Inner projections for two electrons on a 3-sphere, with screened Coulomb repulsion

Two electrons on the surface of a 3-sphere in ℝ⁴ have H = −½(∇₁² + ∇₂²) + V, with V = 10/(r + r³) along the chord r, for unit radius. E is the lowest level of symmetry ³Dᵉ, whose states are functions of r times x₁y₁ − x₂y₂.

Bounds are rounded outwards (lower ones down, upper ones up). Gaps come from the printed numbers.

Write the state as f(r) times the free state with orbital momenta 0 and 2. On f, H = 4 + K + V, and means ⟨…⟩ have the weight r⁴(4 − r²)^(3/2) on [0, 2]. Here Krᵏ = ¼k(k + 8) rᵏ − k(k + 3) rᵏ⁻², so Kr = −4/r + (9/4)r and Kr² = −10 + 5r². Its levels are 0, 5, 12, … ⟨Krᵏ⟩ = 0 and ⟨r⟩ = μ = (4096/945)/π ≈ 1.379680 give ⟨r⁻¹⟩ = (9/16)μ, ⟨r²⟩ = 2, ⟨r³⟩ = (24/11)μ, ⟨r⁴⟩ = 14/3, ⟨r⁵⟩ = (768/143)μ, ⟨r⁶⟩ = 12 and ⟨r⁷⟩ = (2048/143)μ.

Schwarz's inequality gives V ≥ |g⟩⟨g|/⟨g²/V⟩ for any g. Choosing g = (K − ε)f makes this weaker repulsion solvable: it lifts as many of K's levels above ε as the quadratic form G = ⟨fg⟩ + ⟨g²/V⟩ has negative directions. Try f = 1 + (5/2)r, with Kf = −10/r + (45/8)r and 1/V = (r + r³)/10:
⟨f²⟩ = ⟨1 + 5r + (25/4)r²⟩ = 1 + 5μ + 25/2 = 27/2 + 5μ
⟨f Kf⟩ = ⟨−10/r − 25 + (45/8)r + (225/16)r²⟩ = −(45/8)μ − 25 + (45/8)μ + 225/8 = 25/8
⟨(r + r³)f²⟩ = ⟨r + 5r² + (29/4)r³ + 5r⁴ + (25/4)r⁵⟩ = μ + 10 + (174/11)μ + 70/3 + (4800/143)μ = 100/3 + (655/13)μ
⟨(r + r³)f Kf⟩ = ⟨−10 − 25r − (35/8)r² − (175/16)r³ + (45/8)r⁴ + (225/16)r⁵⟩ = 15/2 + (7625/286)μ
⟨(r + r³)(Kf)²⟩ = ⟨100/r − (25/2)r − (5175/64)r³ + (2025/64)r⁵⟩ = (225/4)μ − (25/2)μ − (15525/88)μ + (24300/143)μ = (3875/104)μ.
So G ≈ 8.2656 − 29.255ε + 10.285ε², negative from 0.318 to 2.526. Hence E − 4 ≥ 2.526.

At ε = 2.565, one level must be lifted:
f = 1 + 28r + 6.6r²
g = −112/r − 68.565 − 8.82r + 16.071r²
⟨fg⟩ ≈ ⟨−112/r − 3204.565 − 2667.84r − 683.418r² + 391.776r³ + 106.0686r⁴⟩ ≈ −6664.77
⟨g²/V⟩ ≈ ⟨1254.4/r + 1535.856 + 1922.084r + 1296.814r² + 455.0815r³ − 267.391r⁴ − 186.7747r⁵ − 28.34924r⁶ + 25.8277r⁷⟩ ≈ 6663.11.
G ≈ −1.66 < 0, so E − 4 ≥ 2.565. Bazley's projection on 1, 2, 4, 8 and 16 of K's eigenfunctions gives 2.277, 2.548, 2.56565, 2.566187 and 2.5662237.

Building f from the first n of 1, r, r², …, with Rayleigh–Ritz in the same, encloses E − 4. Gaps are relative to V's shift of this level, about 2.57.
n | lower | upper | gap | time
2 | 2.557 | 2.571 | 0.54% | 10 ms
3 | 2.56555 | 2.56643 | 0.034% | 10 ms
4 | 2.566209 | 2.566230 | 0.00082% | 10 ms
6 | 2.56622649 | 2.56622695 | 1.8×10⁻⁵% | 20 ms
8 | 2.56622689868 | 2.56622689907 | 1.5×10⁻⁸% | 40 ms
So 6.56622689868 ≤ E ≤ 6.56622689907.